Proving Temple's hypothesis for ¹Σ⁺, ³Σ⁺ and ³Π in LiHeH₂⁵⁺ (line with spacings R, 2R/3 and R, R = 1.25 bohr)

Two electrons move in the continuum around fixed nuclei: Li, H(1), H(2) and He lie on a line in that order, with spacings R, 2R/3 and R, where R = 1.25. In atomic units Ĥ = h₁ + h₂ + 1/r₁₂, with h = −∇²/2 − 3/r_Li − 1/r_H(1) − 1/r_H(2) − 2/r_He. Energies omit the nuclear repulsion, 1/0.8333 + 2/1.25 + 3/1.25 + 2/2.0833 + 3/2.0833 + 6/3.3333 ≈ 9.400. The point group is C∞v, of whose rotations about the z axis only multiples of 45° are used to sort the states. In each of the sectors ¹Σ⁺ (totally symmetric), ³Σ⁺ and ³Π (transforming like x), the levels are E₀ ≤ E₁ ≤ …, with each multiplet counted once. How much repulsion must a bound on E₁ keep for Temple's inequality to bound E₀?

Bounds are rounded outwards (lower ones and ρ down, upper ones up). Gaps and widths come from the printed numbers, and the gaps are rounded up.

For a normalized ψ of K symmetrized correlated Gaussians, λ = ⟨Ĥ⟩ is an upper bound and r = (Ĥ − λ)ψ is the residual. If λ < ρ ≤ E₁, then (Ĥ − E₀)(Ĥ − ρ) ≥ 0, which gives Temple's E₀ ≥ λ − ‖r‖²/(ρ − λ). Even with half its kinetic energy, h is certified to stay above −13. So with T the electrons' kinetic energy and any s > 0, Ĥ + c ≥ (T + s)/2 for c = 26 + s/2. Dividing the product by Ĥ + c discounts the residual's short wavelengths, and gives the weighted bound E₀ ≥ λ − μ(ρ + c)/(ρ − λ) for a certified μ ≥ 2⟨r|(T + s)⁻¹|r⟩. Both norms are rounded up far enough to cover the rounding of λ.

The states of h below −1.53 are counted by the eigenvalues above 1 of its Birman–Schwinger kernel. Expanding that in 1540 Sturmians, with a bound on the rest, shows that eigenvalue number 18 is at most 0.959, so there are only 17: 7×σ + 4×π + δ. Gaussian orbitals |i⟩ approximate those, and 3×σ + 2×π more, marked °, allow for correlation. Bounds on their residuals prove h ≥ Σ eᵢ|i⟩⟨i| − 1.53(1 − P), where P projects on all 24. These are the main ones used below, with their radius about the centre of charge, their mean inverse distance from each kind of centre (which shows where they sit) and their e:

orbital | √⟨r²⟩ | ⟨1/r_Li⟩ | ⟨1/r_H(1)⟩ | ⟨1/r_H(2)⟩ | ⟨1/r_He⟩ | e
1σ | 1.48 | 2.94 | 0.86 | 0.50 | 0.31 | −6.424
2σ | 1.40 | 0.54 | 1.04 | 1.32 | 1.16 | −4.575
3σ | 1.64 | 0.62 | 1.07 | 0.89 | 1.39 | −3.922
1π | 1.69 | 0.73 | 0.76 | 0.61 | 0.40 | −2.919
4σ | 1.8 | 0.74 | 0.86 | 1.01 | 0.80 | −2.580
5σ | 2.4 | 0.77 | 0.55 | 0.45 | 0.30 | −2.437
2π | 2.1 | 0.54 | 0.55 | 0.62 | 0.57 | −2.363
6σ | 2.5 | 0.51 | 0.54 | 0.51 | 0.49 | −2.061
3π | 2.7 | 0.45 | 0.50 | 0.49 | 0.48 | −1.739
4π | 3.1 | 0.42 | 0.41 | 0.38 | 0.33 | −1.598
8σ° | 2.2 | 0.70 | 0.82 | 0.96 | 0.89 | −1.222
5π° | 2.2 | 0.89 | 0.69 | 0.67 | 0.45 | −1.129
9σ° | 2.3 | 2.37 | 0.62 | 0.52 | 0.35 | −1.076
6π° | 2.4 | 0.86 | 0.76 | 0.60 | 0.38 | −0.600

Without repulsion a configuration has its bare energy, the sum of its e. A state with an electron outside P is only known to lie above −6.424 − 1.53 = −7.954, a ceiling on every bound from these orbitals. Bazley's projection restores part of the repulsion: by Cauchy–Schwarz, 1/r₁₂ is at least the operator that is (Q r₁₂ Q)⁻¹ on a set Q of configurations and 0 elsewhere, so that replacement lowers every level. A bound is set either by an eigenvalue of the matrix inside Q or by something left outside. Q starts from the lowest two configurations. Each later step adds the lowest one outside if that holds the bound down, and otherwise the one that gains most at that step. The first few give a certificate: with their bare energies D on a diagonal and a rounded matrix M ≥ Q r₁₂ Q, completing squares in D + M⁻¹ − x leaves as many negative ones as there are eigenvalues below x. That is done with the exact M⁻¹ and shown rounded, without terms under 0.0005, and rounding M and x can leave it a little below the table's row for the same configurations. The conclusions use each table's last row, and not these short certificates. Each table also shows how far below λ the two bounds on E₀ fall with that ρ, rounded up.

¹Σ⁺ has 10·11/2 (σ⊗σ) + 6·7/2 (π⊗π) + 1·2/2 (δ⊗δ) = 77 configurations. With K = 256 (63 s), λ = −11.198270, ‖r‖² = 0.358, s = 5, c = 28.5 and μ = 3.89×10⁻⁶.

added to Q | its bare energy | ρ set by | ρ | ρ − λ | Temple gap | weighted gap
nothing |  | 1σ 2σ | −10.999 | 0.199270 | 1.80 | 0.000342
(1σ)² | −6.424 − 6.424 = −12.848 | 1σ 2σ | −10.999 | 0.199270 | 1.80 | 0.000342
1σ 2σ | −6.424 − 4.575 = −10.999 | Q's matrix | −10.559 | 0.639270 | 0.561 | 0.000110
1σ 3σ | −6.424 − 3.922 = −10.346 | Q's matrix | −10.540 | 0.658270 | 0.544 | 0.000107
(2σ)² | −4.575 − 4.575 = −9.150 | Q's matrix | −10.538 | 0.660270 | 0.543 | 0.000106
1σ 6σ | −6.424 − 2.061 = −8.485 | Q's matrix | −10.536 | 0.662270 | 0.541 | 0.000106
1σ 9σ° | −6.424 − 1.076 = −7.500 | Q's matrix | −10.534 | 0.664270 | 0.539 | 0.000106
all 77 |  | Q's matrix | −10.524 | 0.674270 | 0.531 | 0.000104

Dropping the repulsion already gives ρ > λ. For the first three, with x = −10.541:

rows of M | rows of M⁻¹, to four decimals | diagonal of D + M⁻¹ − x
0.753  −0.147  −0.117 | 1.3685  0.1220  0.1073 | −0.9385
−0.147  2.342  −0.789 | 0.1220  0.4913  0.1682 | 0.0333
−0.117  −0.789  2.390 | 0.1073  0.1682  0.4792 | 0.6742

The quadratic form is about −0.938(v₁ − 0.130v₂ − 0.114v₃)² + 0.686(v₃ + 0.265v₂)² + 0.0009v₂². Outside Q nothing is below (2σ)² at −9.150, so E₁ ≥ −10.541, against the table's −10.540.

³Σ⁺ has 10·9/2 (σ⊗σ) + 6·5/2 (π⊗π) = 60 configurations. With K = 256 (59 s), λ = −10.550933, ‖r‖² = 0.388, s = 5, c = 28.5 and μ = 8.99×10⁻⁶.

added to Q | its bare energy | ρ set by | ρ | ρ − λ | Temple gap | weighted gap
nothing |  | 1σ 3σ | −10.346 | 0.204933 | 1.90 | 0.000797
1σ 2σ | −6.424 − 4.575 = −10.999 | 1σ 3σ | −10.346 | 0.204933 | 1.90 | 0.000797
1σ 3σ | −6.424 − 3.922 = −10.346 | Q's matrix | −9.872 | 0.678933 | 0.572 | 0.000247
1σ 4σ | −6.424 − 2.580 = −9.004 | Q's matrix | −9.846 | 0.704933 | 0.551 | 0.000238
3σ 4σ | −3.922 − 2.580 = −6.502 | Q's matrix | −9.843 | 0.707933 | 0.549 | 0.000237
1σ 6σ | −6.424 − 2.061 = −8.485 | Q's matrix | −9.842 | 0.708933 | 0.548 | 0.000237
1σ 8σ° | −6.424 − 1.222 = −7.646 | Q's matrix | −9.840 | 0.710933 | 0.546 | 0.000236
all 60 |  | Q's matrix | −9.824 | 0.726933 | 0.534 | 0.000231

Dropping the repulsion already gives ρ > λ. For the first three, with x = −9.849:

rows of M | rows of M⁻¹, to four decimals | diagonal of D + M⁻¹ − x
2.41  −0.73  0.03 | 0.4584  0.1449  0.0364 | −0.6916
−0.73  2.47  −0.64 | 0.1449  0.4842  0.1408 | −0.0128
0.03  −0.64  2.17 | 0.0364  0.1408  0.5019 | 1.3469

The quadratic form is about 1.347(v₃ + 0.027v₁ + 0.105v₂)² − 0.693(v₁ − 0.204v₂)² + 0.0012v₂². Outside Q nothing is below 1σ 5σ at −8.861, so E₁ ≥ −9.849, against the table's −9.846.

³Π has 10·6 (σ⊗π) + 6·1 (π⊗δ) = 66 configurations. With K = 256 (89 s), λ = −8.74094, ‖r‖² = 0.404, s = 10, c = 31 and μ = 2.92×10⁻⁵. This ψ also reaches ³Φ, which Bazley's bound puts above −7.954.

added to Q | its bare energy | ρ set by | ρ | ρ − λ | Temple gap | weighted gap
nothing |  | 1σ 2π | −8.787 | −0.04606 | no bound | no bound
1σ 1π | −6.424 − 2.919 = −9.343 | Q's matrix | −8.782 | −0.04106 | no bound | no bound
1σ 2π | −6.424 − 2.363 = −8.787 | Q's matrix | −8.338 | 0.40294 | 1.01 | 0.00165
1σ 5π° | −6.424 − 1.129 = −7.553 | Q's matrix | −8.327 | 0.41394 | 0.976 | 0.00160
1σ 3π | −6.424 − 1.739 = −8.163 | Q's matrix | −8.320 | 0.42094 | 0.960 | 0.00158
1σ 4π | −6.424 − 1.598 = −8.022 | Q's matrix | −8.315 | 0.42594 | 0.949 | 0.00156
1σ 6π° | −6.424 − 0.600 = −7.024 | Q's matrix | −8.311 | 0.42994 | 0.940 | 0.00155
all 66 |  | Q's matrix | −8.299 | 0.44194 | 0.915 | 0.00150

In this order it takes two configurations to lift ρ above λ. For the first three, with x = −8.328:

rows of M | rows of M⁻¹, to four decimals | diagonal of D + M⁻¹ − x
1.783  −0.492  −0.073 | 0.5965  0.1227  0.0446 | −0.4185
−0.492  2.536  −0.398 | 0.1227  0.4318  0.0874 | −0.0272
−0.073  −0.398  2.070 | 0.0446  0.0874  0.5015 | 1.2765

The quadratic form is about 1.276(v₃ + 0.035v₁ + 0.068v₂)² − 0.420(v₁ − 0.285v₂)² + 0.0010v₂². Outside Q nothing is below 1σ 3π at −8.163, so E₁ ≥ −8.328, against the table's −8.327.

Below, E₀ is enclosed by λ and the smallest gap. Separate Ritz calculations bound E₁ from above. The width of E₀'s enclosure is given relative to the ionization energy (the ion's ground energy, from a separate trial function, less this level's upper bound: −6.421 + 11.198 = 4.777 for ¹Σ⁺, −6.421 + 10.550 = 4.129 for ³Σ⁺, −6.421 + 8.740 = 2.319 for ³Π).

sector | leading configurations of E₀ → E₁ (uncertified) | E₀ | width | E₁ | E₁ − E₀
¹Σ⁺ | (1σ)² (92%) → 1σ 2σ (85%) | [−11.198374, −11.198270] | 0.0022% | [−10.524, −10.501] | [0.674, 0.698]
³Σ⁺ | 1σ 2σ (95%) → 1σ 3σ (93%) | [−10.551164, −10.550933] | 0.0056% | [−9.824, −9.806] | [0.726, 0.746]
³Π | 1σ 1π (88%) → 1σ 2π (83%) | [−8.74244, −8.74094] | 0.065% | [−8.299, −8.273] | [0.441, 0.470]

The lowest triplet is ³Σ⁺, as the same methods give ³Π ≥ −8.74244 and at least −7.954 in every other sector.